Quantum Max Cut on a tree with 5 vertices, with weights

On 5 qubits, hᵢⱼ = (1 − SWAPᵢⱼ)/2 projects on a singlet. Bound the top eigenvalue λ of Σ w hᵢⱼ over the 4 edges:
w = 3 on 2–3, 3–4
w = 2 on 1–2, 4–5

Bounds are rounded outwards (lower ones down, upper ones up). Percentages come from the printed bounds, and the share of λ that the matching achieves is rounded down.

Any state's score bounds λ from below. A maximum cut, {1,3,5} | {2,4}, takes every edge, and scores 10/2 as a product state. Singlets on the matching 1–2, 3–4 leave 1/4 on the other edges, and score 5 + 5/4 = 6.25.

From above, a star of d edges has Σh ≤ (d+1)/2, so the positive parts of 2⟨h⟩ − 1 form a fractional matching. Its dual, yᵢ + yⱼ ≥ w with y = 2 on {2,4} and 1 on {3} (0 elsewhere), gives λ ≤ (10 + 5)/2 = 7.5.

Squares of Hermitian operators are nonnegative, and expand by h² = h and {hᵢⱼ, hᵢₖ} = (hᵢⱼ + hᵢₖ − hⱼₖ)/2. Images are under (1 5)(2 4).
  (3 − 2(h₁₂ + h₂₃))² = 9 − 6(h₁₂ + h₂₃) − 2h₁₃, weight 2, 2 images
  (3 − 2(h₂₃ + h₃₄))² = 9 − 6(h₂₃ + h₃₄) − 2h₂₄, weight 1
The weighted sum is ≥ 0, with constant 2×2×9 + 9 = 45. Dropping non-edges, each coefficient of −h should reach 6w:
  1–2, 4–5: 2×6 = 12
  2–3, 3–4: 2×6 + 6 = 18
So λ ≤ 45/6 = 7.5.

Diagonalization certifies 7.19214 ≤ λ ≤ 7.19215. Measured from the lower end, the stars are 4.3% off and these squares 4.3%. At level k of a hierarchy, a semidefinite program finds the best sum of squares of degree-k polynomials in Paulis or swaps:
  Pauli level 1 (6 moments): λ ≤ 10.0001, 39% off
  swap level 1 (15 moments): λ ≤ 7.1941, 0.027% off
  Pauli level 2 (15 moments): λ ≤ 7.19215, <0.001% off
  swap level 2 (15 moments): λ ≤ 7.19215, <0.001% off

Total spin 5/2 scores 0. For each lower total spin S, the top eigenvalue, and its bound from swap level 1 with ⟨hS²⟩ = S(S+1)⟨h⟩ imposed:
  S = 3/2, irrep [4,1], dimension 5 − 1 = 4: 5; bound 5.001
  S = 1/2, irrep [3,2], dimension 10 − 5 = 5: x/2 ≈ 7.192, where x³ − 24x² + 155x − 240 = 0; bound 7.193
Only S = 1/2 has a bound reaching λ.

By the printed squares alone, the matching achieves 6.25/7.5 ≥ 83.3% of λ.